Ground-state bootstrap of three planar rotors with antiferromagnetic coupling

The angles φⱼ have period 2π, and nⱼ = −i ∂/∂φⱼ has no cut-off. H = n₁² + 0.5n₂² + n₃² + V, with
  V = 4 cos 2φ₁ + cos(φ₁ − φ₂) + 4 cos 2φ₂ + cos(φ₂ − φ₃) + 4 cos 2φ₃.
Bound the ground energy E₀ on both sides.

Bounds are rounded outwards (lower ones down, upper ones up). Gaps and growth factors come from the printed numbers.

The ground state is invariant under (φ₁, φ₂, φ₃) → (−φ₁, −φ₂, −φ₃), (φ₁, φ₂, φ₃) → (φ₁ + π, φ₂ + π, φ₃ + π) and (φ₁, φ₃) → (φ₃, φ₁). For an angle θ, write i[H, θ] = 2κm with [θ, m] = i, and V′ = i[m, V]. The stationarity of m sin tθ is the recursion 2κt⟨m cos tθ m⟩ = ⟨V′ sin tθ⟩ − ½κt³⟨cos tθ⟩. For instance, at t = 1:
  θ = 2φ₁: κ = 4, m = 0.5n₁, V′ = −4 sin 2φ₁ − 0.5 sin(φ₁ − φ₂)
    ⟨m cos θ m⟩ = (−8 − 8⟨cos 2φ₁⟩ − ⟨cos(φ₁ + φ₂)⟩ + 8⟨cos 4φ₁⟩ + ⟨cos(3φ₁ − φ₂)⟩)/32
  θ = φ₁ − φ₂: κ = 1.5, m = (2n₁ − n₂)/3, V′ = (−16 sin 2φ₁ − 3 sin(φ₁ − φ₂) + 8 sin 2φ₂ + sin(φ₂ − φ₃))/3
    ⟨m cos θ m⟩ = (−6 − 48⟨cos(φ₁ + φ₂)⟩ − 2⟨cos(φ₁ − φ₃)⟩ − 9⟨cos(φ₁ − φ₂)⟩ + 32⟨cos(3φ₁ − φ₂)⟩ + 6⟨cos(2φ₁ − 2φ₂)⟩ + 2⟨cos(φ₁ − 2φ₂ + φ₃)⟩ + 16⟨cos(φ₁ − 3φ₂)⟩)/36
  θ = 2φ₂: κ = 2, m = 0.5n₂, V′ = 0.5 sin(φ₁ − φ₂) − 4 sin 2φ₂ − 0.5 sin(φ₂ − φ₃)
    ⟨m cos θ m⟩ = (−8 − ⟨cos(φ₁ + φ₂)⟩ − 4⟨cos 2φ₂⟩ − ⟨cos(φ₂ + φ₃)⟩ + ⟨cos(φ₁ − 3φ₂)⟩ + 8⟨cos 4φ₂⟩ + ⟨cos(3φ₂ − φ₃)⟩)/16

For a real periodic F, H is the local energy ε = (H exp F)/exp F plus a positive form in the operators ∂ⱼ − ∂ⱼF. Take
  F = −0.6 cos 2φ₁ − 0.1 cos(φ₁ − φ₂) − cos 2φ₂ − 0.1 cos(φ₂ − φ₃) − 0.6 cos 2φ₃
  ∂₁F = 1.2 sin 2φ₁ + 0.1 sin(φ₁ − φ₂)
  ∂₂F = −0.1 sin(φ₁ − φ₂) + 2 sin 2φ₂ + 0.1 sin(φ₂ − φ₃)
  ∂₃F = −0.1 sin(φ₂ − φ₃) + 1.2 sin 2φ₃
  ε = −2.455 + 1.6 cos 2φ₁ − 0.22 cos(φ₁ + φ₂) − 0.005 cos(φ₁ − φ₃) + 0.85 cos(φ₁ − φ₂) + 2 cos 2φ₂ − 0.22 cos(φ₂ + φ₃) + 0.85 cos(φ₂ − φ₃) + 1.6 cos 2φ₃ + 0.72 cos 4φ₁ + 0.12 cos(3φ₁ − φ₂) + 0.0075 cos(2φ₁ − 2φ₂) + 0.005 cos(φ₁ − 2φ₂ + φ₃) + 0.1 cos(φ₁ − 3φ₂) + cos 4φ₂ + 0.1 cos(3φ₂ − φ₃) + 0.0075 cos(2φ₂ − 2φ₃) + 0.12 cos(φ₂ − 3φ₃) + 0.72 cos 4φ₃
A sum of squares proves ε ≥ −8, so E₀ ≥ −8.

At level L, an operator O combines products of up to L of V's exponentials, and of up to L − 1 with one nⱼ. Every state has ⟨O†O⟩ ≥ 0, and the ground state is stationary and has ⟨O†[H, O]⟩ ≥ 0 too. The least and greatest ⟨H⟩ that they allow bound E₀, by exactly checked semidefinite duals. The gap is from the lower bound to the best trial energy, relative to the energy gained from V, −E₀ ≈ 6.72.

L | operators | lower, from ⟨O†O⟩ alone | lower | upper | gap | seconds
1 | 14 | −7.51 | −7.29 | none | 0.085 | 0.09
2 | 86 | −6.737 | −6.7256 | −2.63 | 0.0010 | 5

Trial states give E₀ ≤ −6.713 (a product state) and E₀ ≤ −6.7189 (all |nⱼ| ≤ 9). With constraints left out at level 2:

restriction | lower | distance from the best trial energy grows by
no exponential multiplies an nⱼ | −6.794 | ×11
only multiples of one term's angle | −6.746 | ×4.0
⟨O†[H, O]⟩ ≥ 0 only at level 1, stationarity kept | −6.735 | ×2.4
no product of two exponentials | −6.778 | ×8.8
no new operator uses 2φ₂ | −6.746 | ×4.0

The constraints bound other means too. The last two columns are uncertified.

mean of | certified at level 2, with ⟨H⟩ ≤ the trial energy | an optimum of ⟨O†O⟩ ≥ 0 at level 1 | product state
cos(φ₁ − φ₂) | [−0.845, −0.827] | −0.72 | −0.84
cos 2φ₁ | [−0.6571, −0.6505] | −0.68 | −0.65
cos 2φ₂ | [−0.7653, −0.7602] | −0.77 | −0.76
n₁² | [1.142, 1.175] | 0.86 | 1.16
n₁n₂ | [−0.056, −0.043] | 0.0018 | 0 within 10⁻⁴

Second-order perturbation theory gives −8.67, which is provably too low. The harmonic approximation min V + ½Σω, with min V ≈ −14 and ω ≈ 4.21, 5.83, 5.85, gives −6.055, which is provably too high.